A ground-state bootstrap for a spin-½ chain with XZX, XZ and YY terms

Each site n ∈ ℤ has a spin ½, with Pauli matrices Xₙ, Yₙ, Zₙ, and

H = Σₙ [−XₙZₙ₊₁Xₙ₊₂ + XₙZₙ₊₁ − 0.5 YₙYₙ₊₁].

Without a trial state, bound ⟨YₙYₙ₊₁⟩ and the energy per site, e, in every translation-invariant ground state.

Bounds are rounded outwards (lower ones down, upper ones up). Widths and percentages come from the printed bounds.

A ground state is stationary and no local operator A can lower its energy, so ⟨[H, A]⟩ = 0 and ⟨A†[H, A]⟩ ≥ 0. Here

[H, Xₙ] = 2i(Xₙ₋₁Yₙ + 0.5Yₙ₋₁Zₙ + 0.5ZₙYₙ₊₁ − Xₙ₋₁YₙXₙ₊₁),
[H, Yₙ] = 2i(−Xₙ₋₁Xₙ + ZₙZₙ₊₁ − Xₙ₋₂Zₙ₋₁Zₙ + Xₙ₋₁XₙXₙ₊₁ − ZₙZₙ₊₁Xₙ₊₂),
[H, Zₙ] = 2i(−0.5Yₙ₋₁Xₙ − 0.5XₙYₙ₊₁ − YₙZₙ₊₁ + Xₙ₋₂Zₙ₋₁Yₙ + YₙZₙ₊₁Xₙ₊₂).

A semidefinite program over locally translation-invariant density matrices on four spins gives only ⟨YₙYₙ₊₁⟩ ≥ −1. Each line adds one equation, or the real part of one inequality, rescaled and with its strings translated to the origin. It was picked for its gain and brevity, from up to 12 violated ones tried at that step. Its value at the previous optimum and the program's new bound follow. Any last steps that gained almost nothing are left out.
- A = Z₁ − 2X₂ + iX₁Y₂: ⟨4X₁ − 10X₁Z₂ + 10Y₁Y₂ + 4Z₁X₂ − Y₁Y₃ + 8X₁Z₂X₃ − 4Y₁Y₂X₃ − 2Z₁X₂X₃⟩ ≥ 5 (was −11.00), and now ⟨YₙYₙ₊₁⟩ ≥ −0.531.
- A = Y₁X₂ − 3iZ₁X₂: ⟨5X₁Z₂ + 10Y₁Y₂ + 3X₁Y₂Y₃ + 11X₁Z₂X₃⟩ ≥ 0 (was −8.21), and now ⟨YₙYₙ₊₁⟩ ≥ −0.461.
- A = X₁Y₂X₃: ⟨2X₁ − 2X₁X₂ + X₁Z₃ + Z₁X₃ + 2X₁Y₂Y₃X₄ + X₁Y₂Z₃Y₄ + Y₁Z₂Y₃X₄⟩ = 0 (was 1.40), and now ⟨YₙYₙ₊₁⟩ ≥ −0.382.
- A = Z₁Y₂: ⟨X₁ + 2X₁Z₃ + Y₁X₂Y₃ − 2Z₁Z₂Z₃ − 2X₁Z₂Y₃Y₄ + 2Z₁Z₂Z₃X₄⟩ = 0 (was −0.96), and now ⟨YₙYₙ₊₁⟩ ≥ −0.365.

Starting afresh from ⟨YₙYₙ₊₁⟩ ≤ 1:
- A = Y₁ + 2Y₂ + 2iX₁X₂: ⟨12X₁ − 18X₁Z₂ − 4Z₁X₂ − 4X₁X₃ + 4X₁X₂Z₃ + 8X₁Y₂Y₃ + 23X₁Z₂X₃ + 4Y₁Y₂X₃ + 4Z₁X₂X₃⟩ ≥ 8 (was 0.00), and now ⟨YₙYₙ₊₁⟩ ≤ 0.982.

Starting afresh from e ≤ 1.303:
- A = 2Y₂ + iX₁X₂: ⟨4X₁ − 10X₁Z₂ + Y₁Y₂ + 4X₁Y₂Y₃ + 14X₁Z₂X₃⟩ ≥ 4 (was −18.61), and now e ≤ 0.170.
- A = Z₁ − 2X₂ + 2iX₁Y₂: ⟨8X₁ − 19X₁Z₂ + 13Y₁Y₂ + 8Z₁X₂ − 2Y₁Y₃ + 14X₁Z₂X₃ − 4Y₁Y₂X₃ − 4Z₁X₂X₃⟩ ≥ 10 (was −6.91), and now e ≤ −0.124.
- A = Z₂ − iZ₁Y₂: ⟨2X₁ + 3X₁Z₂ − 2Y₁Y₂ − 2Z₁Z₃ − 5X₁Z₂X₃ + 2Z₁Z₃X₄⟩ ≤ 0 (was 1.42), and now e ≤ −0.169.

The state may be averaged over complex conjugation and over the Pauli strings that commute with H, which settles many equations. With the remaining ones that fit the window (for single strings A within it), and the inequalities of all A on k adjacent spins, the bounds are as follows. Widths are those of e, relative to the estimate |e| ≈ 1.50349 from the trial state below.

spins | k | equations | ⟨YₙYₙ₊₁⟩ | e | width / |e| | time
3 | 1 | 1 | −1 to 1 | −1.716 to 0.084 | 120% | 0.04 s
4 | 2 | 6 | −0.187 to 0.974 | −1.521 to −0.310 | 81% | 0.08 s
5 | 3 | 28 | 0.344 to 0.468 | −1.517 to −1.184 | 22% | 1 s
6 | 3 | 120 | 0.369 to 0.429 | −1.507 to −1.369 | 9.2% | 24 s

A matrix-product state of bond dimension 32 has ⟨YₙYₙ₊₁⟩ = 0.3978 and proves e ≤ −1.50349. On five spins:

conditions | ⟨YₙYₙ₊₁⟩
equations only | −0.800 to 1
equations, k = 1 | −0.604 to 1
equations, k = 2 | −0.121 to 0.839
equations, k = 3 | 0.344 to 0.468
e ≤ −1.50349 only | 0.346 to 0.521
equations, k = 3, e ≤ −1.50349 | 0.393 to 0.443

The interval from commutators, of width 0.124, is 1.4 times narrower than the one from the trial energy, of width 0.175. On five spins positivity alone gives e ≥ −1.517, and commutators add nothing to these digits. Without a trial state, the best bounds are 0.369 ≤ ⟨YₙYₙ₊₁⟩ ≤ 0.429 and −1.507 ≤ e ≤ −1.369. They come from the first table's row for six spins. The programs' certificates are not printed.